A particle in a polyiamond of 38 triangles

·· ·· ·· ·· ▲A ·· ·· ▼B ▲C ▼D ·· ··
·· ▲E ▼F ▲G ▼H ▲I ▼J ▲K ▼L ·· ·· ··
·· ▼M ▲N ▼O ▲P ▼Q ▲R ▼S ▲T ▼U ▲V ··
▼W ▲X ▼Y ▲Z ▼a ▲b ·· ▲c ▼d ▲e ▼f ▲g
·· ·· ·· ▼h ▲i ▼j ▲k ·· ·· ▼l ·· ··

These equilateral triangles of side 1 are joined along their common edges. Bound the lowest eigenvalue λ₁ of the continuum −∇² with hard walls. Then enclose the next levels.

Bounds are rounded outwards (lower ones down, upper ones up), and the tabulated levels μ are rounded down. Gaps and ratios come from the printed bounds.

The area is 19√3/2, so Faber–Krahn gives λ₁ ≥ 1.104. Along the three lattice directions, chord lengths ℓ are at most (5, 4, 4) in N, O and P; (4, 4, 4) in G and J; (5, 4, 3) in Q and S. Each chord costs at least π²/ℓ², |∇ψ|² is 2/3 of the three squared derivatives' sum, and no triangle, listed or not, has a smaller Σ1/ℓ² than the first, so λ₁ ≥ (2π²/3)(1/25 + 1/16 + 1/16) ≥ 1.085.

Crouzeix–Raviart functions are linear on each triangle and match only at edge midpoints. Their lowest level μ obeys μu = 16u − 4s, where s sums u over the other edges of an edge's two triangles. By Collatz–Wielandt, the largest s/u for any positive u on the 43 inner edges bounds μ from below:

edge | u | s | s/u ≤
AH | 34 | 60 + 57 = 117 | 3.442
BC | 3 | 3 + 7 = 10 | 3.334
CD | 3 | 3 + 7 = 10 | 3.334
CL | 7 | 3 + 3 + 18 = 24 | 3.429
EF | 18 | 18 + 44 = 62 | 3.445
EM | 18 | 18 + 44 = 62 | 3.445
FG | 44 | 18 + 60 + 76 = 154 | 3.500
GH | 60 | 34 + 44 + 76 + 57 = 211 | 3.517
GO | 76 | 44 + 60 + 76 + 88 = 268 | 3.527
HI | 57 | 34 + 60 + 42 + 65 = 201 | 3.527
IJ | 42 | 57 + 65 + 26 = 148 | 3.524
IQ | 65 | 57 + 42 + 80 + 50 = 229 | 3.524
JK | 26 | 42 + 18 + 29 = 89 | 3.424
KL | 18 | 7 + 26 + 29 = 62 | 3.445
KS | 29 | 26 + 18 + 31 + 27 = 102 | 3.518
MN | 44 | 18 + 76 + 60 = 154 | 3.500
NO | 76 | 76 + 44 + 60 + 88 = 268 | 3.527
NY | 60 | 44 + 76 + 36 + 55 = 211 | 3.517
OP | 88 | 76 + 76 + 80 + 78 = 310 | 3.523
PQ | 80 | 65 + 88 + 78 + 50 = 281 | 3.513
Pa | 78 | 88 + 80 + 61 + 45 = 274 | 3.513
QR | 50 | 65 + 80 + 31 = 176 | 3.520
RS | 31 | 29 + 50 + 27 = 106 | 3.420
ST | 27 | 29 + 31 + 15 + 18 = 93 | 3.445
TU | 15 | 27 + 18 + 6 = 51 | 3.400
Td | 18 | 27 + 15 + 9 + 12 = 63 | 3.500
UV | 6 | 15 + 6 = 21 | 3.500
Vf | 6 | 6 + 8 + 4 = 18 | 3.000
WX | 11 | 36 | 3.273
XY | 36 | 60 + 11 + 55 = 126 | 3.500
YZ | 55 | 60 + 36 + 61 + 37 = 194 | 3.528
Za | 61 | 78 + 55 + 37 + 45 = 215 | 3.525
Zh | 37 | 55 + 61 + 14 = 130 | 3.514
ab | 45 | 78 + 61 + 19 = 158 | 3.512
bj | 19 | 45 + 12 + 9 = 66 | 3.474
cd | 9 | 18 + 12 = 30 | 3.334
de | 12 | 18 + 9 + 8 + 6 = 41 | 3.417
ef | 8 | 6 + 12 + 6 + 4 = 28 | 3.500
el | 6 | 12 + 8 = 20 | 3.334
fg | 4 | 6 + 8 = 14 | 3.500
hi | 14 | 37 + 12 = 49 | 3.500
ij | 12 | 19 + 14 + 9 = 42 | 3.500
jk | 9 | 19 + 12 = 31 | 3.445

So μ ≥ 16 − 4×194/55 = 104/55, from YZ. Liu's bound 1/λ₁ ≤ 1/μ + (0.1893h)² allows for what such functions miss on triangles of side h. With h = 1 it gives λ₁ ≥ 1.770. From above, take a continuous piecewise linear ψ with these values on the lattice with h = 1/2, where dots lie on the wall:

                     ·       ·   ·   ·   ·   ·
                   ·   ·       ·   0   0   ·
         ·   ·   ·   5   ·   ·   ·   0   ·
       ·   6  10  12  11   7   4   2   ·
     ·   6  13  18  18  13   8   4   ·   ·   ·
       ·  10  18  20  15   8   4   2   1   0   ·
 ·   ·   ·  12  18  15   ·   ·   ·   1   1   0   ·
   ·   1   5  11  13   8   ·   ·   0   0   0   0   ·
     ·   ·   ·   7   8   4   ·   ·   ·   0   ·   ·   ·
               ·   4   3   1   ·       ·   ·
                 ·   ·   ·   ·   ·       ·

With Σψ² = 3961 and Σψψ′ = 9958 over neighbouring pairs, λ₁ ≤ 32(11883 − 9958)/(11883 + 9958) ≤ 2.821. On finer meshes, the same two methods give:

h | edges | μ | lower | upper | gap/upper | time
1/2 | 200 | 2.271 | 2.225 | 2.808 | 21% | 10 ms
1/4 | 856 | 2.4029 | 2.390 | 2.601 | 8.1% | 40 ms
1/8 | 3536 | 2.4556 | 2.452 | 2.533 | 3.2% | 80 ms
1/16 | 14368 | 2.476 | 2.475 | 2.508 | 1.3% | 1.2 s (also bounding λ₂ to λ₉)

The finest mesh also proves λ₂ ≥ ρ = 4.39. For a normalized trial state u of energy Λ < ρ and a field σ with div σ = −Λu, let η² = ∫|σ − ∇u|². Lehmann–Goerisch gives 1/λ₁ ≤ 1/Λ + ρη²/(Λ²(ρ − Λ)).

degree | triangles | η² | lower | upper Λ | gap/upper | time
2 | 152 | 0.059 | 2.40 | 2.54 | 5.5% | 20 ms
4 | 152 | 0.0147 | 2.467 | 2.501 | 1.4% | 30 ms
2 | 352, graded | 0.0082 | 2.480 | 2.499 | 0.76% | 30 ms
4 | 552, graded | 7.0×10⁻⁵ | 2.49152 | 2.49169 | 0.0068% | 0.1 s

With λ₆ ≥ 8.69 and five trial states of degree 4, the matrix form of the same bound gives:

level | Liu, h = 1/16 | lower | upper | upper over λ₁'s
2 | 4.395 | 4.42734 | 4.42793 | 1.78
3 | 5.052 | 5.07334 | 5.07368 | 2.04
4 | 5.746 | 5.76427 | 5.76461 | 2.31
5 | 7.673 | 7.7234 | 7.7275 | 3.10